Delsarte–Yudin and Cohn–Woo three-point bounds for 36 particles on the sphere S⁵ with the Riesz repulsion 1/r⁶

N = 36 classical particles lie on the unit sphere in ℝ⁶, and r is the chord between two. The energy E sums 1/r⁶ over all 630 pairs, and E₀ is its minimum.

Bounds are rounded outwards (lower ones down, upper ones up). The percentages that pairs and triples leave or close come from the printed bounds, and shares of the slack are rounded so that they add up.

With t = x·y = 1 − r²/2, a pair has f(t) = 1/(2 − 2t)³. The zonal polynomials of S⁵ are P₁ = t, P₂ = (6t² − 1)/5, P₃ = (8t³ − 3t)/5, P₄ = (80t⁴ − 48t² + 3)/35, P₅ = (24t⁵ − 20t³ + 3t)/7, … By the addition theorem, each structure factor S_k = 1 + (1/18) Σ_pairs P_k(t) is a sum of squares. For h = Σ c_k P_k,
E = 648 c₀ − 18 h(1) + Σ_pairs (f − h) + 18 Σ_(k≥1) c_k S_k,
so E₀ ≥ 648 c₀ − 18 h(1) if h ≤ f and c₁, c₂, … ≥ 0.

Where should h touch f? The uniform moments are ⟨t^j⟩ = 0, 1/6, 0, 1/16, 0, … If S₁ to S_m vanished, a particle's 35 partners would have Σ t^j = 36⟨t^j⟩ − 1 = −1, 5, −1, 5/4, −1, … up to j = m. Rule m, the Gauss or Radau quadrature for these sums, puts w partners at each root t of a polynomial. As f's derivatives are nonnegative, its Hermite interpolant there is an h ≤ f. Each has c_k ≥ 0, and proves E₀ ≥ 18 Σ w f. The last column is the rule's own 1 + Σ w P_(m+1)(t), which no real configuration can make negative. All entries are calculated from the unrounded t and w.
m | polynomial | t (w) | f(t) | lower bound | S_(m+1)
1 | 35t + 1 | −1/35 (35) | 0.1149 | 72.3 | −6.0
2 | (t + 1)(17t − 2) | −1 (4.58), 2/17 (30.42) | 0.01563, 0.1820 | 100.9 | −5.6
3 | 29t² + 5t − 4 | −0.467 (14.85), 0.295 (20.15) | 0.03955, 0.3568 | 139.96 | −0.89
4 | (t + 1)(16t² + t − 2) | −1 (0.69), −0.386 (16.08), 0.324 (18.23) | 0.01563, 0.04693, 0.4041 | 146.37 | 0.80
At m = 5, 24t³ + 40t² + t − 5 has a root outside (−1, 1). Rule 4 has S₆ = 3.4, S₇ = −0.12, S₈ = 0.67, S₉ = 0.52, S₁₀ = 2.0. Imposing S_k ≥ 0 up to k = 18 gives 146.44.

For an explicit h of degree 4, round the nodes to −1, −0.4, −0.4, 0.3, 0.3 (doubled where h is tangent). Calculated unrounded and shown to 5 decimals, f's divided differences are
order 0: 0.01563, 0.04555, 0.04555, 0.36443, 0.36443
order 1: 0.04988, 0.09762, 0.45554, 1.56185
order 2: 0.07956, 0.51132, 1.58044
order 3: 0.33213, 1.52732
order 4: 0.91938
h = 0.01563 + 0.04988(t + 1) + 0.07956(t + 1)(t + 0.4) + 0.33213(t + 1)(t + 0.4)² + 0.91938(t + 1)(t + 0.4)²(t − 0.3)
= 0.10634 + 0.36242t + 1.06352t² + 1.71119t³ + 0.91938t⁴
= 0.34105 + 1.00412 P₁ + 1.34596 P₂ + 1.0695 P₃ + 0.40223 P₄.
Here f − h = (t + 1)(t + 0.4)²(t − 0.3)² f⁽⁵⁾(ξ)/120 ≥ 0, h(1) = 4.16286 and E₀ ≥ 146.0.

Could real particles follow rule 4? Call its shells A, B, C. The polynomials ℓ_a = Σ ℓ_ak P_k that are 1 on shell a and 0 on the others are 0.0513 + 0.0769 P₁ + 1.0256 P₂, 0.3604 − 1.5522 P₁ − 1.9125 P₂, 0.5884 + 1.4752 P₁ + 0.8869 P₂. Sums of their products would be uniform averages, so a pair in shell c, at t, would carry 36 Σ ℓ_ak ℓ_bk P_k(t)/n_k − ℓ_a(1)δ_bc − ℓ_b(1)δ_ac triangles with the other sides a and b, where n_k = 1, 6, 20 counts harmonics. The table uses the unrounded t and ℓ, and takes each triangle on one of its sides.
ab on c | Gram determinant | count
AA on A | −4 | −0.355
AB on A | −1.921 | 0.955
AC on A | −0.457 | −0.908
BB on A | −0.597 | −3.197
BC on A | −0.004 | 18.318
CC on A | −0.419 | 0.82
BB on B | 0.437 | 5.163
BC on B | 0.694 | 10.052
CC on B | 0.56 | 7.39
CC on C | 0.754 | 10.683
The count is negative for AA on A, AC on A and BB on A. The count is positive, although a negative determinant forbids the triangle, for AB on A, BC on A and CC on A.

For three distinct particles x, y, z let u = x·y, v = x·z, p = y·z − uv and q = (1 − u²)(1 − v²). The zonal polynomials of the azimuths about x become Q₀ = 1, Q₁ = p, Q₂ = (5p² − q)/4, Q₃ = (7p³ − 3pq)/4, Q₄ = (21p⁴ − 14p²q + q²)/8, Q₅ = (33p⁵ − 30p³q + 5pq²)/8, … Averaged over triples, M_k[i, j] = 34⟨u^i v^j Q_k⟩ + ⟨u^(i+j) (1 − u²)^k⟩ is positive semidefinite, by the same addition theorem, and the Gram determinant requires q ≥ p². A semidefinite program adds this up to total degree D, and interval arithmetic verifies its bound.
D | moments | nearest shells t (w) with w > 0.06, uncertified | lower bound | seconds
8 | 40 | −1 (0.3), −0.89 (0.7), −0.37 (15.9), 0.3 (6), 0.34 (12) | 147.08 | 0.4
10 | 66 | …, −0.8 (0.6), −0.44 (6.2), −0.32 (10), 0.33 (17.7), 0.51 (0.1) | 147.83 | 0.8
12 | 101 | …, −0.81 (0.2), −0.56 (3.1), −0.33 (13.3), 0.05 (0.5), 0.33 (17.3) | 148.11 | 2.1
14 | 146 | …, −0.61 (1.7), −0.36 (13.2), −0.2 (1.6), 0.15 (1.2), 0.34 (16.6) | 148.37 | 6.3
16 | 203 | …, −0.44 (3.5), −0.33 (11.3), 0.01 (0.6), 0.27 (3.5), 0.35 (14) | 148.47 | 22

The best of 1000 numerical descents has, numerically, 2 kinds of site (20 + 16). Its pairs lie at t = −1 (×10), −3/5 (×40), −0.367 (×160), −0.347 (×10), −0.327 (×80), 1/5 (×80), 0.327 (×80), 0.347 (×10), 0.367 (×160), where f = 0.01563, 0.03052, 0.04893, 0.05115, 0.05355, 0.2441, 0.4092, 0.4489, 0.4929 (at the unrounded t). Its verified energy gives 148.47 ≤ E₀ ≤ 149.62. Pairs alone leave 2.1% of the upper bound. Triples close 20.1% of that at D = 8, 43.7% at D = 10, 52.5% at D = 12, 60.7% at D = 14 and 63.8% at D = 16, leaving 0.77%.

At D = 10 the gain over pairs (uncertified) falls to 76% without M₀, 20% without M₁, 56% without M₂ and 29% without M₃. It stays above 95% without any one of q ≥ p², M₄ and M₅. At D = 16, S₁ to S₈ are 0, 0.00060, 0, 0.082, 0.89, 3.0, 0.26, 0.69 in the relaxed optimum (where 0 means under 10⁻⁴) and 0, 0.011, 0, 0.079, 0.94, 2.9, 0.20, 0.75 in the trial. On the trial, the certificate's slack comes from M₃ (29%), penalized triangles (26%), M₁ (17%), M₄ (13%), M₂ (13%) and smaller terms (2%). No pair's slack can exceed the gap, so interval bounds on it show that a ground state has every r ≥ 0.66.